Free energy of a mixed-spin Heisenberg cluster of four sites

Quantum spins a, b, c of size 5/2 and d of size 2 have H = ΣJ S·S′ = −(a·d + b·d) + c·d. With ħ and Boltzmann's constant 1, bound F = −T ln Z at T = 3.

Bounds are rounded outwards (lower ones down, upper ones up), and the gaps between them come from the printed numbers.

There are 6³ × 5 = 1080 states. With X = S(S + 1) = 35/4 and 6, the means mₙ of Hⁿ over them are m₁ = 0, m₂ = ΣJ²XX′/3 = (2×6×(35/4) + 6×(35/4))/3 = 105/2 and, with no triangles, m₃ = −ΣJ³XX′/6 = −(−2×6×(35/4) + 6×(35/4))/6 = 35/4. Exact integer traces give the next ones as 53809/8, 173075/48, 37410863/32, 237350225/192.

Adding angular momenta, −d·(a + b) ≥ −10 and c·d ≥ −7, so H ≥ −17. Likewise −d·(a + b) ≤ 12 and c·d ≤ 5, so H ≤ 17.

Z/1080 is the mean over the spectrum of φ(x) = exp(−(1/3)x), whose derivatives alternate in sign. A Gauss, Radau or Lobatto rule replaces the spectrum by a few weighted nodes with the same first K moments. It fixes none, one or both of those two ends as nodes, and the others are the roots of an orthogonal polynomial. By Hermite's remainder it overestimates Z if it has a node at −17, and otherwise underestimates it.
K = 2: Radau gives (105/683) φ(−17) + (578/683) φ(105/34) ≈ 44.44 + 0.30, so F ≥ −32.357.
   Radau gives (578/683) φ(−105/34) + (105/683) φ(17) ≈ 2.369 + 0.001, so F ≤ −23.542.
K = 3: Lobatto gives 0.08994 φ(−17) + 0.8183 φ(−35/946) + 0.09172 φ(17) ≈ 26.00 + 0.83 + 0.0003, so F ≥ −30.823.
   Gauss, from the roots of 6x² − x − 315, gives 0.50575 φ((1 − √7561)/12) + 0.4942 φ((1 + √7561)/12) ≈ 5.506 + 0.043, so F ≤ −26.095.
K = 4: Radau, from the roots of 14360x² − 79494x − 515795, gives 0.047758 φ(−17) + 0.61426 φ(−3.834) + 0.33798 φ(9.369) ≈ 13.805 + 2.205 + 0.015, so F ≥ −29.277.
   Radau, from the roots of 14020x² + 74764x − 497945, gives 0.34546 φ(−9.1952) + 0.6052 φ(3.863) + 0.04935 φ(17) ≈ 7.405 + 0.167 + 0.0002, so F ≤ −27.027.
K = 5: Lobatto, from the roots of x² + 0.090513x − 35.711, gives 0.031768 φ(−17) + 0.46722 φ(−6.0213) + 0.4665 φ(5.931) + 0.03450 φ(17) ≈ 9.183 + 3.477 + 0.065 + 0.0001, so F ≥ −28.585.
   Gauss, from the roots of x³ − 0.510363x² − 128.032x + 18.0441, gives 0.212036 φ(−11.1342) + 0.5900 φ(0.1409) + 0.1980 φ(11.50) ≈ 8.675 + 0.563 + 0.004, so F ≤ −27.625.
K = 6: Radau, from the roots of x³ − 6.9550x² − 92.355x + 249.53, gives 0.020939 φ(−17) + 0.3231 φ(−8.145) + 0.51934 φ(2.415) + 0.13663 φ(12.68) ≈ 6.053 + 4.880 + 0.232 + 0.002, so F ≥ −28.194.
   Radau, from the roots of x³ + 6.4066x² − 91.146x − 227.62, gives 0.14586 φ(−12.309) + 0.5166 φ(−2.264) + 0.3140 φ(8.167) + 0.02355 φ(17) ≈ 8.828 + 1.099 + 0.021 + 8×10⁻⁵, so F ≤ −27.846.

Twenty traces took 0.2 s. Gaps are relative to −T ln 1080 − F, which is 7.03 at the last row's midpoint, and some odd K are skipped.
K | F ≥ | F ≤ | gap
6 | −28.194 | −27.846 | 5.0%
7 | −28.057 | −27.942 | 1.6%
8 | −28.005 | −27.971 | 0.48%
9 | −27.9901 | −27.9813 | 0.13%
10 | −27.9860 | −27.9838 | 0.031%
12 | −27.984797 | −27.984698 | 0.0014%
14 | −27.9847388 | −27.9847354 | 4.8×10⁻⁵%
For the lower bound at K = 6, the floor −15.99 from a certified diagonalization gives −28.130.

Lieb's coherent-state bounds put Z/1080 between those of classical spins of lengths S and S + 1. On this tree they are products of sinh(u)/u over bonds, where u is |J|/T times the two lengths. The shorter spins have u = 5/3 (×3) and the longer ones 7/2 (×3), so −34.94 ≤ F ≤ −24.79.

The susceptibility has χT = tr M²e^(−H/T)/Z, with M = ΣSᶻ. The same rules bound that trace, on the spectrum weighted by M², and it is divided by the opposite bound on Z. The mean of M² over all states is ΣX/3 = 43/4, that of M²H is (2/9)ΣJXX′ = −35/3, and higher powers of H give 34475/72, −65597/48, 46247509/864, −127208977/576. With K = 12:
T | F ≥ | F ≤ | χT ≥ | χT ≤
12 | −85.959 | −85.958 | 11.406 | 11.407
6 | −45.984 | −45.983 | 11.489 | 11.490
3 | −27.985 | −27.984 | 10.874 | 10.875
3/2 | −20.72 | −20.69 | 9.63 | 9.85
3/4 | −18.16 | −17.81 | 5.63 | 13.75